# Finding the square that refutes an approximate density matrix: one C–N σ bond and one empty orbital of the guanidinium ion with its N1–C, C–N3 and C–N4 bonds stretched to 1.85 Å

The guanidinium ion (CH₆N₃⁺, SMILES NC(N)=[NH2+], with its heavy atoms numbered from the left), with its N1–C, C–N3 and C–N4 bonds stretched from 1.33 to 1.85 Å. We keep 2 electrons in 3 localized RHF/cc-pVDZ orbitals, and freeze the other 30. Filled in the mean field: 1 = σ(C–N3). Empty: 2 = p(C), 3 = σ*(C–N3).

H = Σ h_pq E_pq + ½ Σ (pq|rs) (E_pq E_rs − δ_qr E_ps), where E_pq = a†_p↑ a_q↑ + a†_p↓ a_q↓. It is defined by these rounded integrals, in millihartree, with h_pq = h_qp and (pq|rs) = (qp|rs) = (rs|pq). Any others are zero.
h11 = −1473, h22 = −969, h33 = −953, h13 = −10
(11|11) = 590, (11|22) = 427, (11|33) = 571, (22|22) = 523, (22|33) = 426, (33|33) = 606
(12|12) = 32, (13|13) = 171, (23|23) = 25
(11|13) = 10, (22|13) = 105, (33|13) = −35
(12|23) = 24

Proved bounds are rounded outwards. Means, estimates and other approximate numbers below are rounded one at a time, so a list of them can miss its exact total in the last digit, and one that shows as zero may just be small.

Several common approximations to the lowest energy E of 2 electrons aren't the energy of any state, so they can fall below E. When one does, its one- and two-electron density matrices must give a negative mean to some operator that is really nonnegative. The aim is to find a simple one, a square |A|² = A†A, since the same squares are what a rigorous lower bound would need.

## A trial state

H is small enough to diagonalize numerically, so we use the ground state and its energy to choose a short trial state, allowing up to six configurations and 20 determinants in all. For an upper bound, mix these configurations, where |200⟩ means a†_1↑ a†_1↓ acting on the vacuum, and so on:
φ1 = |200⟩
φ2 = |002⟩
φ3 = |020⟩
The determinant |200⟩ has the energy −2·1473 + 590 = −2356. By the Slater–Condon rules, the lower triangle of ⟨φi|H + 2356|φj⟩ is
φ1: 0
φ2: 171, 1056
φ3: 32, 25, 941
Take ψ = 50 φ1 − 8 φ2 − φ3. Then ⟨ψ|H + 2356|ψ⟩ = −71075 and ⟨ψ|ψ⟩ = 2565, so E ≤ −2356 − 71075/2565 ≤ −2383.7.

## Three approximations

For each excited configuration φk, let v be its matrix element with φ1, d its diagonal element in the matrix above, and s = ⟨φk|φk⟩. Second-order (Epstein–Nesbet) perturbation theory gives it the amplitude −v/d and lowers the energy by v²/d. Treating the excitations as independent solves each 2 × 2 problem with φ1 exactly, which lowers the energy by √((d/2s)² + v²/s) − d/2s. The coupled electron pair approximation CEPA(0) keeps the couplings between the excitations, and solves Σ_l K_kl t_l = −v_k, with K the excited configurations' block of the matrix above. Each excitation then lowers the energy by −v t. We confine all three methods to these configurations, which we picked from the single and double excitations of φ1 in the ground state.

| configuration | v | d | s | second order | independent | CEPA(0) t | −v t |
| --- | --- | --- | --- | --- | --- | --- | --- |
| φ2 | 171 | 1056 | 1 | 27.69 | 27.00 | −0.1612 | 27.57 |
| φ3 | 32 | 941 | 1 | 1.09 | 1.09 | −0.0297 | 0.95 |

The energies are about −2384.8 from second-order perturbation theory, −2384.1 from independent excitations and −2384.5 from CEPA(0). Diagonalizing gives E ≈ −2383.9 (computed, not proved), so all three are too low. Consider CEPA(0).

## Its density matrices

The linear equations make ⟨u|H − E₁|u⟩ stationary, for u = φ1 + Σ t φ and E₁ the energy of φ1, and its value is then Σ v t. So the method's energy is Σ w ⟨u|H|u⟩ for these unnormalized vectors u and weights w, with the amplitudes rounded:
u1 = φ1 − 0.161 φ2 − 0.03 φ3, with w = 1
u2 = φ1, with w = −0.026821
The last weight makes Σ w ⟨u|u⟩ = 1. With these rounded amplitudes, taking the means of all one- and two-electron operators by the same rule gives the energy −2384.5 and the occupations (1.946, 0.002, 0.052), after rounding. Only φ1 has a negative weight. So a square can be negative only if it is smaller on u1 than on φ1, for their lengths.

## The search

Let P_pp = a_p↓ a_p↑ and P_pq = a_q↓ a_p↑ + a_p↓ a_q↑ remove singlet pairs, let R_pq = (√2 a_q↑ a_p↑, a_q↓ a_p↑ + a_q↑ a_p↓, √2 a_q↓ a_p↓) remove a triplet pair, and let S_pq = ½ a_p† σ a_q, with σ the Pauli matrices. Write P12 for P_pq with p = 1 and q = 2, and so on, and sum a vector's square over its components. Squares of the P and R make up the D condition, those of their adjoints the Q condition, and those of the E and S the G condition. In each of the six types P, R, P†, R†, E and S, start from an operator A that annihilates φ1, and an operator B that takes φ1, or another configuration, to the same place as A takes an excited configuration. The mean of |A + cB|² is least at c = −⟨A†B⟩/⟨B†B⟩, where it is ⟨A†A⟩ − ⟨A†B⟩²/⟨B†B⟩. To find such pairs, compute these means for every A that annihilates φ1 and every B of its type that doesn't, apart from the E_pp and S_pp.

The table has all eight pairs with |⟨A†B⟩| > 0.02 and ⟨B†B⟩ > 0.1.

| A | B | ⟨A†A⟩ | ⟨A†B⟩ | ⟨B†B⟩ | least mean |
| --- | --- | --- | --- | --- | --- |
| P22 | P11 | 0.0009 | −0.0300 | 0.9732 | 0.0000 |
| P33 | P11 | 0.0259 | −0.1610 | 0.9732 | −0.0007 |
| P11† | P22† | 0.0268 | −0.0300 | 0.9991 | 0.0259 |
| P11† | P33† | 0.0268 | −0.1610 | 0.9741 | 0.0002 |
| E12 | E21 | 0.0018 | −0.0600 | 1.9464 | 0.0000 |
| E13 | E31 | 0.05184 | −0.32200 | 1.94636 | −0.0014 |
| S12 | S21 | 0.0014 | 0.0450 | 1.4598 | 0.0000 |
| S13 | S31 | 0.0389 | 0.2415 | 1.4598 | −0.0011 |

An operator can take part in several excitations, and then it needs a partner for each. So in each type, take up to ten operators from the leading pairs, and try every set of two to four of them that has an A and a B and is connected by means above 0.02 in size. The best set is the one whose matrix of means ⟨X†Y⟩ has the lowest eigenvalue, after a penalty for each extra operator. Of the ten sets tried, here is the best in each type, unless it has only two operators, with the lower triangle of its matrix of means.

For adding a singlet pair:
P11†: 0.0268
P22†: −0.0300, 0.9991
P33†: −0.1610, 0.0048, 0.9741
Before rounding, its lowest eigenvalue is about −0.0006.

## A negative square

Among the best sets of each type, the most negative eigenvalue is about −0.0014, and comes from moving an electron. Rounding its eigenvector gives the square
|E13 + 0.17 E31|²
Its matrix elements ⟨u|·|u⟩ in u1 and u2 are about 0.00016 and 0.05780. With their weights these add up to about −0.00139, and exact arithmetic confirms that the sum is negative. In ψ, which is a real state, the same square has the mean 0.00019.

## Result

So it is proved that no state, pure or mixed, has these density matrices: they break the G condition. The lowest eigenvalues of the whole D, Q and G matrices, in these operators, are about −0.0007, −0.0006 and −0.0014. Imposing all three conditions and minimizing gives a lower bound of about −2383.9 (computed, not proved), which rules out the approximate energy too, by 0.6.

# The same method for one Mg–Mg σ bond and two empty orbitals of Mg₃ as a chain with spacing 3.20 Å and an angle of 160°

Mg₃, as a chain with spacing 3.20 Å and an angle of 160°. It lies in the yz plane. We keep 2 electrons in 4 localized RHF/def2-SVP orbitals, and freeze the other 34. Filled in the mean field: 1 = σ(Mg2–Mg3). Empty: 2 = p(Mg3), 3 = px(Mg3), 4 = σ*(Mg2–Mg3).

H = Σ h_pq E_pq + ½ Σ (pq|rs) (E_pq E_rs − δ_qr E_ps), where E_pq = a†_p↑ a_q↑ + a†_p↓ a_q↓. It is defined by these rounded integrals, in units of 10 millihartree, with h_pq = h_qp and (pq|rs) = (qp|rs) = (rs|pq). Any others are zero.
h11 = −52, h22 = −37, h33 = −37, h44 = −32, h14 = 1
(11|11) = 27, (11|22) = 25, (11|33) = 25, (11|44) = 25, (22|22) = 26, (22|33) = 23, (22|44) = 23, (33|33) = 26, (33|44) = 23, (44|44) = 26
(12|12) = 5, (13|13) = 5, (14|14) = 5, (23|23) = 2, (24|24) = 1, (34|34) = 1
(11|14) = −1, (22|14) = −1, (33|14) = −1

Several common approximations to the lowest energy E of 2 electrons aren't the energy of any state, so they can fall below E.

## A trial state

H is small enough to diagonalize numerically, so we use the ground state and its energy to choose a short trial state, allowing up to six configurations and 20 determinants in all. For an upper bound, mix these configurations, where |2000⟩ means a†_1↑ a†_1↓ acting on the vacuum, and so on:
φ1 = |2000⟩
φ2 = |0200⟩ + |0020⟩
φ3 = |0002⟩
The determinant |2000⟩ has the energy −2·52 + 27 = −77. By the Slater–Condon rules, the lower triangle of ⟨φi|H + 77|φj⟩ is
φ1: 0
φ2: 10, 62
φ3: 5, 2, 39
Take ψ = 20 φ1 − 3 φ2 − 2 φ3. Then ⟨ψ|H + 77|ψ⟩ = −862 and ⟨ψ|ψ⟩ = 422, so E ≤ −77 − 862/422 ≤ −79.04.

## Three approximations

| configuration | v | d | s | second order | independent | CEPA(0) t | −v t |
| --- | --- | --- | --- | --- | --- | --- | --- |
| φ2 | 10 | 62 | 2 | 1.61 | 1.54 | −0.157 | 1.57 |
| φ3 | 5 | 39 | 1 | 0.64 | 0.63 | −0.120 | 0.60 |

The energies are about −79.25 from second-order perturbation theory, −79.17 from independent excitations and −79.17 from CEPA(0). Diagonalizing gives E ≈ −79.05 (computed, not proved), so all three are too low. Consider independent excitations.

## Its density matrices

For u = φ1 + t φk, and E₁ the energy of φ1, ⟨u|H − E₁|u⟩ is 2tv + t²d. Dividing by ⟨u|u⟩ and minimizing solves the 2 × 2 problem. So the method's energy is Σ w ⟨u|H|u⟩ for these unnormalized vectors u and weights w, with the amplitudes rounded:
u1 = φ1 − 0.154 φ2, with w = 1/1.047432
u2 = φ1 − 0.126 φ3, with w = 1/1.015876
u3 = φ1, with w = −1
With these rounded amplitudes, taking the means of all one- and two-electron operators by the same rule gives the energy −79.17 and the occupations (1.878, 0.045, 0.045, 0.031), after rounding. Only φ1 has a negative weight. So a square can be negative only if it is smaller on the other vectors, taken together, than on φ1, for their lengths.

## The search

Of the twelve pairs with |⟨A†B⟩| > 0.02 and ⟨B†B⟩ > 0.1, the table has the eight with the largest ⟨A†B⟩²/⟨B†B⟩, taking at most two of each type.

| A | B | ⟨A†A⟩ | ⟨A†B⟩ | ⟨B†B⟩ | least mean |
| --- | --- | --- | --- | --- | --- |
| P22 | P11 | 0.0226 | −0.1470 | 0.9391 | −0.0004 |
| P33 | P11 | 0.0226 | −0.1470 | 0.9391 | −0.0004 |
| P11† | P22† | 0.0609 | −0.1470 | 0.9774 | 0.0388 |
| P11† | P33† | 0.0609 | −0.1470 | 0.9774 | 0.0388 |
| E12 | E21 | 0.0453 | −0.2941 | 1.8782 | −0.0008 |
| E13 | E31 | 0.0453 | −0.2941 | 1.8782 | −0.0008 |
| S12 | S21 | 0.03396 | 0.22054 | 1.40863 | −0.0006 |
| S13 | S31 | 0.03396 | 0.22054 | 1.40863 | −0.0006 |

Of the 20 sets tried, here is the best in each type, unless it has only two operators, with the lower triangle of its matrix of means.

For removing a singlet pair:
P22: 0.0226
P33: 0.0226, 0.0226
P44: 0.0000, 0.0000, 0.0156
P11: −0.1470, −0.1470, −0.1240, 0.9391
Before rounding, its lowest eigenvalue is about −0.0266.

For adding a singlet pair:
P11†: 0.0609
P22†: −0.1470, 0.9774
P33†: −0.1470, 0.0226, 0.9774
P44†: −0.1240, 0.0000, 0.0000, 0.9844
Before rounding, its lowest eigenvalue is about 0.0019.

## A negative square

Among the best sets of each type, the most negative eigenvalue is about −0.0266, and comes from removing a singlet pair. Rounding its eigenvector gives the square
|0.7 P22 + 0.7 P33 + P44 + 0.34 P11|²
Its matrix elements ⟨u|·|u⟩ in u1, u2 and u3 are about 0.015475, 0.045796 and 0.115600. With their weights these add up to about −0.05575, and exact arithmetic confirms that the sum is negative. In ψ, which is a real state, the same square has the mean 0.00085.

## Result

So it is proved that no state, pure or mixed, has these density matrices: they break the D condition. The lowest eigenvalues of the whole D, Q and G matrices, in these operators, are about −0.0266, 0.0019 and −0.0015. Imposing all three conditions and minimizing gives a lower bound of about −79.05 (computed, not proved), which rules out the approximate energy too, by 0.12.

# The same method for 8 electrons in 6 orbitals of tetrafluoroethylene

Tetrafluoroethylene (C₂F₄, SMILES FC(F)=C(F)F, with its heavy atoms numbered from the left). It lies in the xy plane. Bond lengths in Å: C2–C4 1.33; C4–F6 1.32. We keep 8 electrons in 6 localized RHF/6-31G orbitals, and freeze the other 40. Filled in the mean field: 1 = σ(C4–F6), 2 = p(F6), 3 = pz(F6), 4 = πz(C2–C4). Empty: 5 = πz*(C2–C4), 6 = σ*(C4–F6). Only the repulsion integrals that round to at least 20 millihartree in size are kept, and the mean field of the others is included in h.

H = Σ h_pq E_pq + ½ Σ (pq|rs) (E_pq E_rs − δ_qr E_ps), where E_pq = a†_p↑ a_q↑ + a†_p↓ a_q↓. It is defined by these rounded integrals, in millihartree, with h_pq = h_qp and (pq|rs) = (qp|rs) = (rs|pq). Any others are zero.
h11 = −5730, h22 = −5145, h33 = −5150, h44 = −2905, h55 = −2609, h66 = −4004, h12 = 8, h16 = 736, h34 = −135, h35 = −371, h45 = 475
(11|11) = 906, (11|22) = 735, (11|33) = 734, (11|44) = 371, (11|55) = 389, (11|66) = 742, (22|22) = 888, (22|33) = 801, (22|44) = 282, (22|55) = 301, (22|66) = 605, (33|33) = 889, (33|44) = 285, (33|55) = 308, (33|66) = 604, (44|44) = 493, (44|55) = 480, (44|66) = 405, (55|55) = 488, (55|66) = 420, (66|66) = 687
(12|12) = 66, (13|13) = 66, (16|16) = 193, (23|23) = 44, (26|26) = 27, (35|35) = 26, (36|36) = 27, (45|45) = 146, (56|56) = 25
(11|16) = −131, (11|34) = 22, (11|35) = 57, (11|45) = −110, (22|16) = −202, (22|35) = 93, (22|45) = −63, (33|16) = −202, (33|35) = 108, (33|45) = −65, (44|16) = 69, (44|35) = −30, (55|16) = 63, (55|35) = −26, (66|16) = −39, (66|34) = 20, (66|35) = 34, (66|45) = −119
(12|26) = −32, (13|36) = −32, (16|35) = −51, (16|45) = −32, (34|45) = −23, (46|56) = −20

Several common approximations to the lowest energy E of 8 electrons aren't the energy of any state, so they can fall below E.

## A trial state

H is small enough to diagonalize numerically, so we use the ground state and its energy to choose a short trial state, allowing up to six configurations and 20 determinants in all. For an upper bound, mix these configurations, where |22↑↓20⟩ means a†_1↑ a†_1↓ a†_2↑ a†_2↓ a†_3↑ a†_4↓ a†_5↑ a†_5↓ acting on the vacuum, and so on:
φ1 = |222200⟩
φ2 = |222020⟩
φ3 = |022202⟩
φ4 = |↑2↑2↓↓⟩ − |↑2↓2↑↓⟩ − |↓2↑2↓↑⟩ + |↓2↓2↑↑⟩
φ5 = |↑22↑↓↓⟩ − |↑22↓↑↓⟩ − |↓22↑↓↑⟩ + |↓22↓↑↑⟩
φ6 = |22↑↓20⟩ − |22↓↑20⟩
The determinant |222200⟩ has the energy −2·5730 − 2·5145 − 2·5150 − 2·2905 + 906 + 888 + 889 + 493 + 4·735 + 4·734 + 4·371 + 4·801 + 4·282 + 4·285 − 2·66 − 2·66 − 2·44 = −22204. By the Slater–Condon rules, the lower triangle of ⟨φi|H + 22204|φj⟩ is
φ1: 0
φ2: 146, 775
φ3: 193, 0, 2485
φ4: −204, 0, −204, 8640
φ5: −128, −128, −128, 372, 7554
φ6: 0, −182, 0, 128, 204, 1972
Take ψ = 100 φ1 − 18 φ2 − 7 φ3 + 2 φ4 + φ5 − 2 φ6. Then ⟨ψ|H + 22204|ψ⟩ = −481477 and ⟨ψ|ψ⟩ = 10401, so E ≤ −22204 − 481477/10401 ≤ −22250.2.

## Three approximations

| configuration | v | d | s | second order | independent | CEPA(0) t | −v t |
| --- | --- | --- | --- | --- | --- | --- | --- |
| φ2 | 146 | 775 | 1 | 27.50 | 26.59 | −0.19118 | 27.91 |
| φ3 | 193 | 2485 | 1 | 14.99 | 14.90 | −0.0753 | 14.53 |
| φ4 | −204 | 8640 | 4 | 4.82 | 4.81 | 0.0216 | 4.41 |
| φ5 | −128 | 7554 | 4 | 2.17 | 2.17 | 0.0119 | 1.52 |
| φ6 | 0 | 1972 | 2 | 0.00 | 0.00 | −0.020 | 0.00 |

The energies are about −22253.5 from second-order perturbation theory, −22252.5 from independent excitations and −22252.4 from CEPA(0). Diagonalizing gives E ≈ −22252.6 (computed, not proved), so one of them is too low. Consider second-order perturbation theory.

## Its density matrices

For u = φ1 + t φk, and E₁ the energy of φ1, ⟨u|H − E₁|u⟩ is 2tv + t²d, which is −v²/d at t = −v/d. So the method's energy is Σ w ⟨u|H|u⟩ for these unnormalized vectors u and weights w, with the amplitudes rounded:
u1 = φ1 − 0.188 φ2, with w = 1
u2 = φ1 − 0.078 φ3, with w = 1
u3 = φ1 + 0.024 φ4, with w = 1
u4 = φ1 + 0.017 φ5, with w = 1
u5 = φ1, with w = −3.044888
With these rounded amplitudes, taking the means of all one- and two-electron operators by the same rule gives the energy −22253.5 and the occupations (1.984, 2.000, 1.998, 1.928, 0.074, 0.016), after rounding. Only φ1 has a negative weight. So a square can be negative only if it is smaller on the other vectors, taken together, than on φ1, for their lengths.

## The search

Of the 28 pairs with |⟨A†B⟩| > 0.02 and ⟨B†B⟩ > 0.1, the table has the eight with the largest ⟨A†B⟩²/⟨B†B⟩, taking at most two of each type.

| A | B | ⟨A†A⟩ | ⟨A†B⟩ | ⟨B†B⟩ | least mean |
| --- | --- | --- | --- | --- | --- |
| P55 | P44 | 0.03534 | −0.18800 | 0.96350 | −0.0013 |
| P66 | P11 | 0.00608 | −0.07800 | 0.99046 | −0.0001 |
| P11† | P66† | 0.00608 | −0.07800 | 0.99046 | −0.0001 |
| P44† | P55† | 0.03534 | −0.18800 | 0.96120 | −0.0014 |
| E16 | E61 | 0.01909 | −0.15600 | 1.98783 | 0.0068 |
| E45 | E54 | 0.0730 | −0.3760 | 1.9270 | −0.0004 |
| S16 | S61 | 0.0091 | 0.1170 | 1.4857 | −0.0001 |
| S45 | S54 | 0.0530 | 0.2820 | 1.4435 | −0.0021 |

Of the 48 sets tried, here is the best in each type, unless it has only two operators, with the lower triangle of its matrix of means.

For removing a triplet pair:
R56: 0.0052
R13: −0.1440, 5.9497
R14: −0.1020, 0.0000, 5.7393
Before rounding, its lowest eigenvalue is about −0.0001.

For adding a triplet pair:
R13†: 0.0035
R14†: 0.0000, 0.0017
R56†: −0.1440, −0.1020, 5.7359
Before rounding, its lowest eigenvalue is about −0.0027.

For moving an electron:
E16: 0.0191
E45: 0.0000, 0.0730
E54: 0.0680, −0.3760, 1.9270
E61: −0.1560, 0.0680, 0.0000, 1.9878
Before rounding, its lowest eigenvalue is about −0.0175.

## A negative square

Among the best sets of each type, the most negative eigenvalue is about −0.0175, and comes from moving an electron. Rounding its eigenvector gives the square
|−0.84 E16 + E45 + 0.22 E54 − 0.1 E61|²
Its matrix elements ⟨u|·|u⟩ in u1, u2, u3, u4 and u5 are about 0.022755, 0.099767, 0.120209, 0.082146 and 0.116800. With their weights these add up to about −0.03077, and exact arithmetic confirms that the sum is negative. In ψ, which is a real state, the same square has the mean 0.00385.

## Result

So it is proved that no state, pure or mixed, has these density matrices: they break the G condition. The lowest eigenvalues of the whole D, Q and G matrices, in these operators, are about −0.0013, −0.0027 and −0.0220. Imposing all three conditions and minimizing gives a lower bound of about −22253.0 (computed, not proved), which rules out the approximate energy too, by 0.5.

# The same method for 8 electrons in 6 orbitals of tetrafluoroethylene with its C4–F6 bond stretched to 1.95 Å

Tetrafluoroethylene (C₂F₄, SMILES FC(F)=C(F)F, with its heavy atoms numbered from the left), with its C4–F6 bond stretched from 1.32 to 1.95 Å. It lies in the xy plane. Bond lengths in Å: C2–C4 1.33. We keep 8 electrons in 6 localized RHF/6-31G orbitals, and freeze the other 40. Filled in the mean field: 1 = σ(C4–F6), 2 = p(F6), 3 = pz(F6), 4 = πz(C2–C4). Empty: 5 = πz*(C2–C4), 6 = σ*(C4–F6). Only the repulsion integrals that round to at least 10 millihartree in size are kept, and the mean field of the others is included in h.

H = Σ h_pq E_pq + ½ Σ (pq|rs) (E_pq E_rs − δ_qr E_ps), where E_pq = a†_p↑ a_q↑ + a†_p↓ a_q↓. It is defined by these rounded integrals, in millihartree, with h_pq = h_qp and (pq|rs) = (qp|rs) = (rs|pq). Any others are zero.
h11 = −4396, h22 = −4785, h33 = −4794, h44 = −2532, h55 = −2118, h66 = −3543, h12 = 2, h16 = 824, h34 = −23, h35 = −128, h45 = 301
(11|11) = 645, (11|22) = 638, (11|33) = 639, (11|44) = 304, (11|55) = 296, (11|66) = 559, (22|22) = 899, (22|33) = 813, (22|44) = 219, (22|55) = 215, (22|66) = 496, (33|33) = 905, (33|44) = 220, (33|55) = 215, (33|66) = 496, (44|44) = 491, (44|55) = 480, (44|66) = 380, (55|55) = 491, (55|66) = 370, (66|66) = 584
(12|12) = 34, (13|13) = 34, (15|15) = 10, (16|16) = 200, (23|23) = 45, (26|26) = 18, (36|36) = 18, (45|45) = 147, (46|46) = 17, (56|56) = 19
(11|16) = −114, (11|35) = 19, (11|45) = −73, (22|16) = −233, (22|35) = 35, (22|45) = −39, (33|16) = −234, (33|35) = 40, (33|45) = −39, (44|16) = 95, (44|35) = −10, (55|16) = 92, (55|35) = −11, (55|45) = 15, (66|16) = 10, (66|35) = 10, (66|45) = −108
(12|26) = −23, (13|36) = −23, (14|46) = 12, (14|56) = −12, (15|46) = −12, (15|56) = 13, (16|35) = −18, (16|45) = −41, (46|56) = −17

Several common approximations to the lowest energy E of 8 electrons aren't the energy of any state, so they can fall below E.

## A trial state

H is small enough to diagonalize numerically, so we use the ground state and its energy to choose a short trial state, allowing up to six configurations and 20 determinants in all. For an upper bound, mix these configurations, where |↑2220↓⟩ means a†_1↑ a†_2↑ a†_2↓ a†_3↑ a†_3↓ a†_4↑ a†_4↓ a†_6↓ acting on the vacuum, and so on:
φ1 = |222200⟩
φ2 = |022202⟩
φ3 = |222020⟩
φ4 = |↑22↓↑↓⟩ − |↑22↓↓↑⟩ − |↓22↑↑↓⟩ + |↓22↑↓↑⟩
φ5 = |↑2220↓⟩ − |↓2220↑⟩
φ6 = |↑2↑2↓↓⟩ − |↑2↓2↑↓⟩ − |↓2↑2↓↑⟩ + |↓2↓2↑↑⟩
The determinant |222200⟩ has the energy −2·4396 − 2·4785 − 2·4794 − 2·2532 + 645 + 899 + 905 + 491 + 4·638 + 4·639 + 4·304 + 4·813 + 4·219 + 4·220 − 2·34 − 2·34 − 2·45 = −18968. By the Slater–Condon rules, the lower triangle of ⟨φi|H + 18968|φj⟩ is
φ1: 0
φ2: 200, 839
φ3: 147, 0, 740
φ4: 106, 34, 34, 2320
φ5: 0, 248, 0, 106, 1128
φ6: −72, −72, 0, −46, −36, 5258
Take ψ = 100 φ1 − 23 φ2 − 18 φ3 − 4 φ4 + 5 φ5 + φ6. Then ⟨ψ|H + 18968|ψ⟩ = −841039 and ⟨ψ|ψ⟩ = 10971, so E ≤ −18968 − 841039/10971 ≤ −19044.6.

## Three approximations

| configuration | v | d | s | second order | independent | CEPA(0) t | −v t |
| --- | --- | --- | --- | --- | --- | --- | --- |
| φ2 | 200 | 839 | 1 | 47.68 | 45.24 | −0.25354 | 50.71 |
| φ3 | 147 | 740 | 1 | 29.20 | 28.13 | −0.19674 | 28.92 |
| φ4 | 106 | 2320 | 4 | 4.84 | 4.80 | −0.0416 | 4.41 |
| φ5 | 0 | 1128 | 2 | 0.00 | 0.00 | 0.060 | 0.00 |
| φ6 | −72 | 5258 | 4 | 0.99 | 0.99 | 0.0103 | 0.74 |

The energies are about −19050.7 from second-order perturbation theory, −19047.2 from independent excitations and −19052.8 from CEPA(0). Diagonalizing gives E ≈ −19049.3 (computed, not proved), so two of them are too low. Consider CEPA(0).

## Its density matrices

The linear equations make ⟨u|H − E₁|u⟩ stationary, for u = φ1 + Σ t φ and E₁ the energy of φ1, and its value is then Σ v t. So the method's energy is Σ w ⟨u|H|u⟩ for these unnormalized vectors u and weights w, with the amplitudes rounded:
u1 = φ1 − 0.254 φ2 − 0.197 φ3 − 0.042 φ4 + 0.06 φ5 + 0.01 φ6, with w = 1
u2 = φ1, with w = −0.117981
With these rounded amplitudes, taking the means of all one- and two-electron operators by the same rule gives the energy −19052.8 and the occupations (1.856, 2.000, 2.000, 1.915, 0.085, 0.144), after rounding. Only φ1 has a negative weight. So a square can be negative only if it is smaller on u1 than on φ1, for their lengths.

## The search

Of the 40 pairs with |⟨A†B⟩| > 0.02 and ⟨B†B⟩ > 0.1, the table has the eight with the largest ⟨A†B⟩²/⟨B†B⟩, taking at most two of each type.

| A | B | ⟨A†A⟩ | ⟨A†B⟩ | ⟨B†B⟩ | least mean |
| --- | --- | --- | --- | --- | --- |
| P55 | P44 | 0.0388 | −0.1970 | 0.9541 | −0.0019 |
| P66 | P11 | 0.06452 | −0.25400 | 0.92083 | −0.0055 |
| P11† | P66† | 0.06452 | −0.25400 | 0.92083 | −0.0055 |
| P44† | P55† | 0.0388 | −0.1970 | 0.9537 | −0.0019 |
| E16 | E61 | 0.14776 | −0.50800 | 1.86038 | 0.0090 |
| E45 | E54 | 0.0811 | −0.3940 | 1.9114 | −0.0001 |
| S16 | S61 | 0.0994 | 0.3810 | 1.3839 | −0.0055 |
| S45 | S54 | 0.06086 | 0.29550 | 1.43355 | −0.0001 |

Of the 47 sets tried, here is the best in each type, unless it has only two operators, with the lower triangle of its matrix of means.

For moving an electron:
E45: 0.0811
E54: −0.3940, 1.9114
E61: 0.0840, −0.0379, 1.8604
Before rounding, its lowest eigenvalue is about −0.0031.

For moving an electron with a spin matrix:
S16: 0.0994
S54: −0.0630, 1.4335
S61: 0.3810, −0.0284, 1.3839
Before rounding, its lowest eigenvalue is about −0.0071.

## A negative square

Among the best sets of each type, the most negative eigenvalue is about −0.0071, and comes from moving an electron with a spin matrix. Rounding its eigenvector gives the square
|S16 + 0.04 S54 − 0.27 S61|²
Its matrix elements ⟨u|·|u⟩ in u1 and u2 are about 0.005617 and 0.111750. With their weights these add up to about −0.00757, and exact arithmetic confirms that the sum is negative. In ψ, which is a real state, the same square has the mean 0.00619.

## Result

So it is proved that no state, pure or mixed, has these density matrices: they break the G condition. The lowest eigenvalues of the whole D, Q and G matrices, in these operators, are about −0.0058, −0.0058 and −0.0111. Imposing all three conditions and minimizing gives a lower bound of about −19052.5 (computed, not proved), which rules out the approximate energy too, by 0.3.

# The same method for 8 electrons in 6 orbitals of tetrafluoroethylene with its C4–F6 bond stretched to 2.70 Å

Tetrafluoroethylene (C₂F₄, SMILES FC(F)=C(F)F, with its heavy atoms numbered from the left), with its C4–F6 bond stretched from 1.32 to 2.70 Å. It lies in the xy plane. Bond lengths in Å: C2–C4 1.33. We keep 8 electrons in 6 localized RHF/6-31G orbitals, and freeze the other 40. Filled in the mean field: 1 = σ(C4–F6), 2 = p(F6), 3 = pz(F6), 4 = πz(C2–C4). Empty: 5 = πz*(C2–C4), 6 = σ*(C4–F6). Only the repulsion integrals that round to at least 10 millihartree in size are kept, and the mean field of the others is included in h.

H = Σ h_pq E_pq + ½ Σ (pq|rs) (E_pq E_rs − δ_qr E_ps), where E_pq = a†_p↑ a_q↑ + a†_p↓ a_q↓. It is defined by these rounded integrals, in millihartree, with h_pq = h_qp and (pq|rs) = (qp|rs) = (rs|pq). Any others are zero.
h11 = −3877, h22 = −4577, h33 = −4580, h44 = −2260, h55 = −1846, h66 = −3053, h16 = 896, h34 = −4, h35 = −11, h45 = 209
(11|11) = 553, (11|22) = 601, (11|33) = 601, (11|44) = 257, (11|55) = 246, (11|66) = 453, (22|22) = 906, (22|33) = 817, (22|44) = 169, (22|55) = 164, (22|66) = 402, (33|33) = 908, (33|44) = 170, (33|55) = 163, (33|66) = 402, (44|44) = 493, (44|55) = 479, (44|66) = 369, (55|55) = 492, (55|66) = 352, (66|66) = 514
(12|12) = 29, (13|13) = 29, (16|16) = 205, (23|23) = 45, (26|26) = 14, (36|36) = 14, (45|45) = 147, (46|46) = 15, (56|56) = 15
(11|16) = −128, (11|45) = −52, (22|16) = −256, (22|45) = −23, (33|16) = −256, (33|35) = 11, (33|45) = −23, (44|16) = 113, (44|45) = −12, (55|16) = 106, (55|45) = 20, (66|16) = 42, (66|45) = −99
(12|26) = −20, (13|36) = −20, (14|46) = 10, (14|56) = −10, (15|46) = −10, (15|56) = 10, (16|45) = −45, (46|56) = −14

Several common approximations to the lowest energy E of 8 electrons aren't the energy of any state, so they can fall below E.

## A trial state

H is small enough to diagonalize numerically, so we use the ground state and its energy to choose a short trial state, allowing up to six configurations and 20 determinants in all. For an upper bound, mix these configurations, where |↑2220↓⟩ means a†_1↑ a†_2↑ a†_2↓ a†_3↑ a†_3↓ a†_4↑ a†_4↓ a†_6↓ acting on the vacuum, and so on:
φ1 = |222200⟩
φ2 = |022202⟩
φ3 = |222020⟩
φ4 = |↑2220↓⟩ − |↓2220↑⟩
φ5 = |↑22↓↑↓⟩ − |↑22↓↓↑⟩ − |↓22↑↑↓⟩ + |↓22↑↓↑⟩
φ6 = |222↑↓0⟩ − |222↓↑0⟩
The determinant |222200⟩ has the energy −2·3877 − 2·4577 − 2·4580 − 2·2260 + 553 + 906 + 908 + 493 + 4·601 + 4·601 + 4·257 + 4·817 + 4·169 + 4·170 − 2·29 − 2·29 − 2·45 = −17474. By the Slater–Condon rules, the lower triangle of ⟨φi|H + 17474|φj⟩ is
φ1: 0
φ2: 205, 495
φ3: 147, 0, 735
φ4: 0, 340, 0, 744
φ5: 110, 50, 50, 120, 1446
φ6: 2, 0, 66, −160, 14, 1002
Take ψ = 100 φ1 − 42 φ2 − 17 φ3 + 16 φ4 − 5 φ5 + 3 φ6. Then ⟨ψ|H + 17474|ψ⟩ = −1478545 and ⟨ψ|ψ⟩ = 12683, so E ≤ −17474 − 1478545/12683 ≤ −17590.5.

## Three approximations

| configuration | v | d | s | second order | independent | CEPA(0) t | −v t |
| --- | --- | --- | --- | --- | --- | --- | --- |
| φ2 | 205 | 495 | 1 | 84.90 | 73.87 | −0.61787 | 126.66 |
| φ3 | 147 | 735 | 1 | 29.40 | 28.31 | −0.2005 | 29.47 |
| φ4 | 0 | 744 | 2 | 0.00 | 0.00 | 0.307 | 0.00 |
| φ5 | 110 | 1446 | 4 | 8.37 | 8.18 | −0.0739 | 8.13 |
| φ6 | 2 | 1002 | 2 | 0.00 | 0.00 | 0.061 | −0.12 |

The energies are about −17596.7 from second-order perturbation theory, −17584.4 from independent excitations and −17638.1 from CEPA(0). Diagonalizing gives E ≈ −17601.1 (computed, not proved), so one of them is too low. Consider CEPA(0).

## Its density matrices

The linear equations make ⟨u|H − E₁|u⟩ stationary, for u = φ1 + Σ t φ and E₁ the energy of φ1, and its value is then Σ v t. So the method's energy is Σ w ⟨u|H|u⟩ for these unnormalized vectors u and weights w, with the amplitudes rounded:
u1 = φ1 − 0.618 φ2 − 0.2 φ3 + 0.307 φ4 − 0.074 φ5 + 0.061 φ6, with w = 1
u2 = φ1, with w = −0.639768
With these rounded amplitudes, taking the means of all one- and two-electron operators by the same rule gives the energy −17638.1 and the occupations (1.026, 2.000, 2.000, 1.891, 0.109, 0.974), after rounding. Only φ1 has a negative weight. So a square can be negative only if it is smaller on u1 than on φ1, for their lengths.

## The search

Of the 54 pairs with |⟨A†B⟩| > 0.02 and ⟨B†B⟩ > 0.1, the table has the eight with the largest ⟨A†B⟩²/⟨B†B⟩, taking at most two of each type.

| A | B | ⟨A†A⟩ | ⟨A†B⟩ | ⟨B†B⟩ | least mean |
| --- | --- | --- | --- | --- | --- |
| P16 | P11 | 0.38795 | 0.62303 | 0.40767 | −0.5642 |
| P66 | P11 | 0.3819 | −0.6180 | 0.4077 | −0.5549 |
| R46 | R14 | 2.8899 | −0.7307 | 2.7492 | 2.6957 |
| P11† | P66† | 0.3819 | −0.6180 | 0.4077 | −0.5549 |
| P16† | P66† | 0.38795 | −0.62303 | 0.40767 | −0.5642 |
| R15† | R56† | 2.8899 | 0.7307 | 2.7492 | 2.6957 |
| E16 | E61 | 1.1518 | −1.2360 | 1.2033 | −0.1178 |
| S16 | S61 | 0.58110 | 0.92700 | 0.61973 | −0.8055 |

Of the 54 sets tried, here is the best in each type, unless it has only two operators, with the lower triangle of its matrix of means.

For removing a singlet pair:
P66: 0.3819
P16: −0.3795, 0.3879
P11: −0.6180, 0.6230, 0.4077
Before rounding, its lowest eigenvalue is about −0.3095.

For adding a singlet pair:
P11†: 0.3819
P16†: 0.3795, 0.3879
P66†: −0.6180, −0.6230, 0.4077
Before rounding, its lowest eigenvalue is about −0.3095.

For moving an electron:
E16: 1.1518
E45: −0.0462, 0.1058
E54: 0.1480, −0.4000, 1.8871
E61: −1.2360, 0.1480, −0.0462, 1.2033
Before rounding, its lowest eigenvalue is about −0.1147.

## A negative square

Among the best sets of each type, the most negative eigenvalue is about −0.3268, and comes from moving an electron with a spin matrix. Rounding its eigenvector gives the square
|S16 − 0.98 S61|²
Its matrix elements ⟨u|·|u⟩ in u1 and u2 are about 0.28101 and 1.44060. With their weights these add up to about −0.64064, and exact arithmetic confirms that the sum is negative. In ψ, which is a real state, the same square has the mean 0.41156.

## Result

So it is proved that no state, pure or mixed, has these density matrices: they break the G condition. The lowest eigenvalues of the whole D, Q and G matrices, in these operators, are about −0.3095, −0.3095 and −0.6404. Imposing all three conditions and minimizing gives a lower bound of about −17605.0 (computed, not proved), which rules out the approximate energy too, by 33.1.